Two-electron density-matrix bounds for SeH⁻ at 3 Å, (6e, 6o)

The bond is stretched from 1.48 to 3 Å. H is the Coulomb Hamiltonian of 6 electrons in the 6 natural orbitals of a ¹A₁ CASSCF/cc-pVTZ solution, with 15 inner orbitals (8 a₁, 1 a₂, 3 b₁, 3 b₂) kept full. This finite model is defined by its integrals in double precision, and its lower bounds say nothing about the continuum.

Orbitals (C2v labels; main atomic weights; outer means beyond the valence shells):
1 (b₁), 2 (b₂): Se 4pπ
3 (a₁): σ; H 1s 55%, Se 4p 44%
4 (a₁): σ*; Se 4p 55%, H 1s 44%
5 (a₁), 6 (a₂): outer Se dδ

The determinant Φ with occupations |222000⟩ lies at −2400.3182 hartree. E is H's lowest singlet eigenvalue, in millihartree (mEh) from there, and −E will be called the correlation energy. How closely does each positivity condition bound E, and what does it forbid?

Energy bounds are rounded outwards (lower ones down, upper ones up). The gaps and percentages that follow come from the printed numbers, and are rounded down where marked ≥.

⟨H⟩ is linear in the one- and two-electron density matrices (the moments), so its minimum under conditions that every state obeys is a lower bound, here certified in interval arithmetic. The minimizing moments are called the optimum. With annihilators a, occupations n = a†a and their total N, ⟨B†B⟩ ≥ 0 for any linear combination B of monomials aa (D), a†a† (Q) or a†a (G). For aaa (T1) or a†aa (T2), the three-electron terms cancel in ⟨B†B + BB†⟩ ≥ 0. The moments are spin-invariant, and obey the sum rules ⟨X(N − 6)⟩ = ⟨XS_z⟩ = 0 for X = 1 or a†a. So the 6 electrons form 6 singlet and 9 triplet pairs, as do the 6 holes. The 120 distinct moments fill blocks of these sizes.
operators | A₁ | A₂ | B₁ | B₂
D, Q, spin 0 | 9 | 4 | 4 | 4
D, Q, spin 1 | 3 | 4 | 4 | 4
G, spin 0 | 12 | 8 | 8 | 8
G, spin 1 | 12 | 8 | 8 | 8
T1, spin 1/2 | 19 | 17 | 17 | 17
T1, spin 3/2 | 2 | 6 | 6 | 6
T2, spin 1/2 | 60 | 52 | 52 | 52
T2, spin 3/2 | 21 | 23 | 23 | 23

H couples Φ by V = 162 mEh to a function with occupations |220200⟩ that lies Δ = 197 above it, so those two alone reach about Δ/2 − √(V² + Δ²/4) = −91. Full CI (55 ¹A₁ functions) gives a state Ψ with the leading weights |222000⟩ 0.748, |220200⟩ 0.236, |112011⟩ 0.0052, |202020⟩ 0.0017, |022020⟩ 0.0017, |202002⟩ 0.0017 and occupations 1.984, 1.984, 1.521, 0.480, 0.016, 0.016. Ψ proves E ≤ −114.1869 and is numerically exact, so a lower bound's gap to that is its own slack. Among cheaper upper bounds, CISD (19 functions) gives −107.8, CISDT (36 functions) gives −107.9 and CISDTQ (52 functions) gives −114.133.

In the ladder, Pauli caps each spin orbital at one electron. An eigenvalue is the least value of a condition's mean square over B with coefficients of norm 1, and the last column has those below −10⁻⁵ of the next two conditions, at each optimum.
conditions | E ≥ | gap | gap over −E | seconds | eigenvalues
D | −1000 | 885.8131 | 776% | 0.01 | Q −2.0, G −4.2
D+Pauli | −646 | 531.8131 | 466% | 0.01 | Q −1.0, G −1.5
DQ | −203.9 | 89.7131 | 79% | 0.02 | G −0.29, T1 −0.11
DG | −131.50 | 17.3131 | 15% | 0.03 | Q −0.28, T1 −0.28
DQG | −115.689 | 1.5021 | 1.3% | 0.04 | T1 −0.0039, T2 −0.0065
DQG+T1 | −114.666 | 0.4791 | 0.42% | 0.06 | T2 −0.0014
DQG+T2 | −114.2109 | 0.0240 | 0.021% | 0.2 | –
DQG+T1+T2 | −114.2109 | 0.0240 | 0.021% | 0.2 | –

The D+Pauli optimum violates Q, for example on orbitals 1, 2 [Se 4pπ]. Take B₁ = a†₂↑a†₂↓ and B₂ = a†₁↑a†₁↓.
rounded mean of | Ψ | D+Pauli
B₁†B₁ = (1−n₂↑)(1−n₂↓) = 1 − n₂↑ − n₂↓ + n₂↑n₂↓ | 0.005 | −0.001
B₂†B₂ = (1−n₁↑)(1−n₁↓) = 1 − n₁↑ − n₁↓ + n₁↑n₁↓ | 0.005 | −0.001
B₁†B₂ = a₂↓a₂↑a†₁↑a†₁↓ = a†₁↑a†₁↓a₂↓a₂↑ | 0.005 | 0.829
The last column's −0.001 for B₁ is already impossible, and the cross term makes it worse. For B = B₁ − B₂, ⟨B†B⟩ = −0.001 − 0.001 − 2×0.829 = −1.660, against 0.000 in Ψ. In all, Q closes 83% of the D+Pauli gap. Imposing this 2×2 block alone gives E ≥ −638, or 1.8% of the gain from Q. All of Q on these 2 orbitals gives E ≥ −573, or 17% of that gain.

The DQ optimum violates G, for example on orbitals 3 [σ] and 4 [σ*]. Take B₁ = a†₄↓a₃↓ and B₂ = a†₃↑a₄↑.
rounded mean of | Ψ | DQ
B₁†B₁ = n₃↓(1−n₄↓) = n₃↓ − n₃↓n₄↓ | 0.760 | 0.699
B₂†B₂ = (1−n₃↑)n₄↑ = n₄↑ − n₃↑n₄↑ | 0.240 | 0.137
B₁†B₂ = a†₃↓a₄↓a†₃↑a₄↑ = a†₃↑a†₃↓a₄↓a₄↑ | −0.427 | −0.461
In the last column the cross term's size exceeds the Cauchy–Schwarz limit √(0.699×0.137) = 0.309. For B = B₁ + 2B₂, ⟨B†B⟩ = 0.699 + 4×0.137 − 4×0.461 = −0.597, against 0.012 in Ψ. In all, G closes 98% of the DQ gap. Imposing this 2×2 block alone gives E ≥ −187.1, or 19% of the gain from G. All of G on these 2 orbitals gives E ≥ −184.7, or 22% of that gain.

The DG optimum violates Q, for example on orbitals 1 [Se 4pπ], 3 [σ] and 4 [σ*]. Take B₁ = a†₄↑a†₄↓, B₂ = a†₃↑a†₃↓ and B₃ = a†₁↑a†₁↓.
rounded mean of | Ψ | DG
B₁†B₁ = (1−n₄↑)(1−n₄↓) = 1 − n₄↑ − n₄↓ + n₄↑n₄↓ | 0.760 | 0.649
B₂†B₂ = (1−n₃↑)(1−n₃↓) = 1 − n₃↑ − n₃↓ + n₃↑n₃↓ | 0.240 | 0.196
B₃†B₃ = (1−n₁↑)(1−n₁↓) = 1 − n₁↑ − n₁↓ + n₁↑n₁↓ | 0.005 | 0.004
B₁†B₂ = a₄↓a₄↑a†₃↑a†₃↓ = a†₃↑a†₃↓a₄↓a₄↑ | −0.427 | −0.420
B₁†B₃ = a₄↓a₄↑a†₁↑a†₁↓ = a†₁↑a†₁↓a₄↓a₄↑ | −0.016 | −0.159
B₂†B₃ = a₃↓a₃↑a†₁↑a†₁↓ = a†₁↑a†₁↓a₃↓a₃↑ | 0.009 | −0.080
For B = B₁ + B₂ + B₃, the last column gives ⟨B†B⟩ = 0.649 + 0.196 + 0.004 − 2×0.420 − 2×0.159 − 2×0.080 = −0.469, against 0.137 in Ψ. In all, Q closes 91% of the DG gap. Imposing this 3×3 block alone gives E ≥ −128.75, or 17% of the gain from Q. All of Q on these 3 orbitals gives E ≥ −120.51, or 70% of that gain.

The DQG optimum violates T1, for example on orbitals 3 [σ], 4 [σ*] and 5 [outer Se dδ]. For B = a₅↓a₄↑a₃↑ (braces are anticommutators), {B†, B} = n₃↑n₄↑n₅↓ + (1−n₃↑)(1−n₄↑)(1−n₅↓) = 1 − n₃↑ − n₄↑ − n₅↓ + n₃↑n₄↑ + n₃↑n₅↓ + n₄↑n₅↓ has the rounded mean 0.0000 in Ψ, but −0.0006 in that optimum. In all, T1 closes 68% of the DQG gap. Imposing this inequality alone gives E ≥ −115.654, or 3.4% of the gain from T1. All of T1 on these 3 orbitals gives E ≥ −115.598, or 8.9% of that gain.

The DQG optimum violates T2, for example on orbitals 3 [σ] and 4 [σ*]. Take B₁ = a†₄↓a₄↑a₃↑ and B₂ = a†₃↓a₄↑a₃↑.
rounded mean of | Ψ | DQG
{B₁†, B₁} = n₃↑n₄↑(1−n₄↓) + (1−n₃↑)(1−n₄↑)n₄↓ = n₄↓ + n₃↑n₄↑ − n₃↑n₄↓ − n₄↑n₄↓ | 0.000 | 0.003
{B₂†, B₂} = n₃↑(1−n₃↓)n₄↑ + (1−n₃↑)n₃↓(1−n₄↑) | 0.000 | 0.000
{B₁†, B₂} = −[n₃↑n₄↑ − (1−n₃↑)(1−n₄↑)]a†₃↓a₄↓ = (1 − n₃↑ − n₄↑)a†₃↓a₄↓ | 0.000 | −0.006
In the last column B₂ has a mean square of about zero, which by Cauchy–Schwarz leaves no room for such a cross term. For B = B₁ + B₂, ⟨B†B + BB†⟩ = 0.003 + 0.000 − 2×0.006 = −0.009, against 0.000 in Ψ. In all, T2 closes 98% of the DQG gap. Imposing this 2×2 block alone gives E ≥ −115.247, or 30% of the gain from T2. All of T2 on these 2 orbitals gives E ≥ −115.247, or 30% of that gain.

The DQG+T1 optimum violates T2, for example on orbitals 1, 2 [Se 4pπ] and 5, 6 [outer Se dδ]. Take B₁ = a†₆↓a₅↑a₂↓, B₂ = a†₁↓a₂↓a₂↑, B₃ = a†₆↓a₆↑a₁↓ and B₄ = a†₅↑a₆↑a₂↑, with {B₁†, B₄} = {B₂†, B₃} = 0.
rounded mean of | Ψ | DQG+T1
{B₁†, B₁} = n₂↓n₅↑(1−n₆↓) + (1−n₂↓)(1−n₅↑)n₆↓ = n₆↓ + n₂↓n₅↑ − n₂↓n₆↓ − n₅↑n₆↓ | 0.008932 | 0.008962
{B₂†, B₂} = (1−n₁↓)n₂↑n₂↓ + n₁↓(1−n₂↑)(1−n₂↓) | 0.009387 | 0.008287
{B₃†, B₃} = n₁↓n₆↑(1−n₆↓) + (1−n₁↓)(1−n₆↑)n₆↓ | 0.005707 | 0.005625
{B₄†, B₄} = n₂↑(1−n₅↑)n₆↑ + (1−n₂↑)n₅↑(1−n₆↑) | 0.005515 | 0.005596
{B₁†, B₂} = −[n₂↓ + (1−n₂↓)]a†₁↓a†₅↑a₆↓a₂↑ = −a†₁↓a†₅↑a₆↓a₂↑ | 0.004457 | 0.004456
{B₁†, B₃} = [(1−n₆↓) + n₆↓]a†₂↓a†₅↑a₆↑a₁↓ = a†₂↓a†₅↑a₆↑a₁↓ | −0.002222 | −0.002228
{B₂†, B₄} = [n₂↑ + (1−n₂↑)]a†₂↓a†₅↑a₆↑a₁↓ = a†₂↓a†₅↑a₆↑a₁↓ | −0.002222 | −0.002228
{B₃†, B₄} = −[n₆↑ + (1−n₆↑)]a†₁↓a†₅↑a₆↓a₂↑ = −a†₁↓a†₅↑a₆↓a₂↑ | 0.004457 | 0.004456
For B = B₁ − B₂ + 2B₃ − 2B₄, the last column gives ⟨B†B + BB†⟩ = 0.008962 + 0.008287 + 4×0.005625 + 4×0.005596 − 2×0.004456 − 4×0.002228 − 4×0.002228 − 8×0.004456 = −0.000251, against 0.000861 in Ψ. In all, T2 closes 95% of the DQG+T1 gap. Imposing this 4×4 block alone gains next to nothing. All of T2 on these 4 orbitals gives E ≥ −114.449, or 48% of the gain from T2.

The optima's moments, here and above, are uncertified. In this selection, n with no arrow counts both spins.
rounded mean of | Ψ | DQG+T1+T2 | DQG+T1 | DQG | DQ
n₁, n₂ | 1.984 | 1.983 | 1.979 | 1.976 | 1.917
n₃ | 1.521 | 1.521 | 1.522 | 1.524 | 1.563
n₄ | 0.480 | 0.481 | 0.488 | 0.492 | 0.439
n₅, n₆ | 0.016 | 0.016 | 0.016 | 0.016 | 0.082
a†₄↑a†₄↓a₃↓a₃↑ | −0.427 | −0.427 | −0.423 | −0.419 | −0.461
a†₅↑a†₅↓a₁↓a₁↑ | −0.047 | −0.047 | −0.047 | −0.050 | −0.210
a†₄↑a†₄↓a₁↓a₁↑ | −0.016 | −0.016 | −0.016 | −0.029 | −0.026

So −114.2109 ≤ E ≤ −114.1869. CISD provably holds at least 107.8/115.689 ≥ 93.1% of the correlation energy by DQG, and 107.8/114.2109 ≥ 94.3% by DQG+T1+T2.